Gap of a valence-bond solid of spin 3

An infinite chain of sites A of spin 3 has H = Σhᵢ, with h = P(4) + 10P(5) + P(6) on each bond, where P(J) projects two neighbours on total spin J. Bound the bulk gap Δ.

All bounds are rounded outwards (lower ones down, upper ones up). The percentage width comes from the printed bounds, as do the percentages after “at least”, which are rounded down.

The ground state Ω has n = 3 spin-½ singlets on AA, which caps J at 3, and is unique by the AKLT argument. With x = Sᵢ·Sᵢ₊₁:
AA: J = 0, 1, 2, 3, 4, 5, 6 has x = −12, −11, −9, −6, −2, 3, 9, so h = −(x + 12)(x + 11)(x + 9)(x + 6)(5x² − 11x − 312)/680400

Upper bounds. The single mode ΣuᵢSᵢᶻΩ is orthogonal to Ω. Sᵢᶻ raises a bond's total spin J by at most 1, so the bond costs K|uᵢ − uᵢ₊₁|², with K the product of the top J's probability, the mean squared matrix element and the first penalty. Correlations are ⟨SᵢᶻSⱼᶻ⟩ = (Sᵢ+1)(Sⱼ+1)/3 times −n/(n+2) for each bond between.
bond | J: probability | squared element | K | −n/(n+2)
AA | 0: 1/7, 1: 12/35, 2: 12/35, 3: 6/35 | 3 → 4: 11/7 | 66/245 | −3/5
For uᵢ = (−1)ⁱ a cell has energy 264/245 and squared norm 20, so Δ ≤ 66/1225. Optimizing a plane wave that alters Ω's matrix-product tensors on 1, 2, 3 sites (12, 76, 460 parameters, 3 s) gives Δ ≤ 66/1225, 0.0355, 0.0346 at a phase per cell of π. On 2 sites, waves with Sᶻ = 0, 1, 2 give 0.0355, 0.0355, 0.109.

On three sites the penalized spins of the two bonds overlap by 6j symbols. The lowest sectors of h₁ + h₂ with several states in which both bonds can be penalized:
sites | total spin | bond spins | overlaps | least nonzero level
AAA | 1 | 4 × 4 | [[3/14]] | 11/14
AAA | 2 | 4,5 × 4,5 | [[1/2,1/7], [1/7,1/42]] | (294E² − 3017E + 1375)(294E² − 3451E + 4455) = 0, E = 0.4780
AAA | 3 | 4,5,6 × 4,5,6 | [[97/154,17√11/154,3√13/154], [17√11/154,3/28,√143/924], [3√13/154,√143/924,1/924]] | (24696E³ − 254310E² + 277739E − 47190)(24696E³ − 338394E² + 726383E − 411730) = 0, E = 0.2091
AAA | 4 | 4,5,6 × 4,5,6 | [[9/22,13√429/462,√195/66], [13√429/462,23/84,√55/132], [√195/66,√55/132,1/132]] | (3528E³ − 31206E² + 30381E − 1430)(3528E³ − 53466E² + 101361E − 50050) = 0, E = 0.04958
AAA | 5 | 4,5,6 × 4,5,6 | [[−23/154,2√11/11,3√10/22], [2√11/11,1/2,√110/66], [3√10/22,√110/66,1/33]] | (126E² − 897E + 962)(126E³ − 2127E² + 3152E − 910) = 0, E = 0.3879
AAA | 6 | 4,5,6 × 4,5,6 | [[−13/22,1/√22,3√6/11], [1/√22,2/3,2√33/33], [3√6/11,2√33/33,1/11]] | (E − 2)(6E − 23)(6E² − 109E + 140) = 0, E = 1.391
AAA | 7 | 4,5,6 × 4,5,6 | [[3/11,−2√11/11,2√17/11], [−2√11/11,1/2,√187/22], [2√17/11,√187/22,5/22]] | 2
AAA | 8 | 5,6 × 5,6 | [[−1/2,√3/2], [√3/2,1/2]] | 13/2
Over all sectors, listed or not, the nonzero levels are at least 0.0495 on AAA. As H² ≥ Σ(hᵢ + hᵢ₊₁)² − Σhᵢ², and h² is at most its largest weight times h, H² ≥ γH holds with γ = 0.0495 + 0.0495 − 10, which is not positive.

Lower bounds. Let εₘ be the least nonzero level of m consecutive terms with open ends. Terms more than 1 apart commute, so their products are ≥ 0, and ‖h‖ ≤ 10. Squaring the block and adding its translates, as Knabe did, then gives Δ ≥ (mεₘ − 10)/(m − 1), which no length below makes positive. More flexibly, a semidefinite program makes Σᵢⱼhᵢhⱼ/(m − |i − j|) − γΣhᵢ/m + Y⊗1 − 1⊗Y ≥ 0 on the block, where Y acts on the excited states of m − 1 terms, within each total spin. Over all translates Y cancels and only distant products are missing, so H² ≥ γH and Δ ≥ γ.
m | largest matrix | εₘ ≥ | its total spin | unknowns in Y | γ | seconds
2 | 7 | 0.0495 | 4 | 3 | fails (≈ −2.0) | 0.05
3 | 33 | 0.0463 | 1 | 90 | fails (≈ −0.19) | 0.2
4 | 189 | 0.0433 | 4 | 2893 | 0.0224 | 11

What mattered at m = 4. Each version of that inequality is limited by a worst block state (uncertified), whose products at distance 0, 1, … add up to about the best γ, in units of its energy. With Y = 0 it has 17, 33, 33, 17% of its energy on successive terms, whereas Y forces equal shares.
version | % of its energy in the leading parts of h | products by distance | γ
Y = 0 | P(4): 91, P(5): 7, P(6): 2 | 1.685, −2.313, 0.267, 0.001 | none
no products beyond distance 1 | P(4): 86, P(5): 12, P(6): 2 | 2.095, −2.630 | none
full | P(4): 94, P(5): 5, P(6): 1 | 1.4133, −1.6442, 0.2502, 0.0032 | 0.0224

So 0.0224 ≤ Δ ≤ 0.0346, a width of 35% of the upper bound. The bound from the best explicit u above is too high by at least 55%. The level ε₄ exceeds Δ by at least 25%.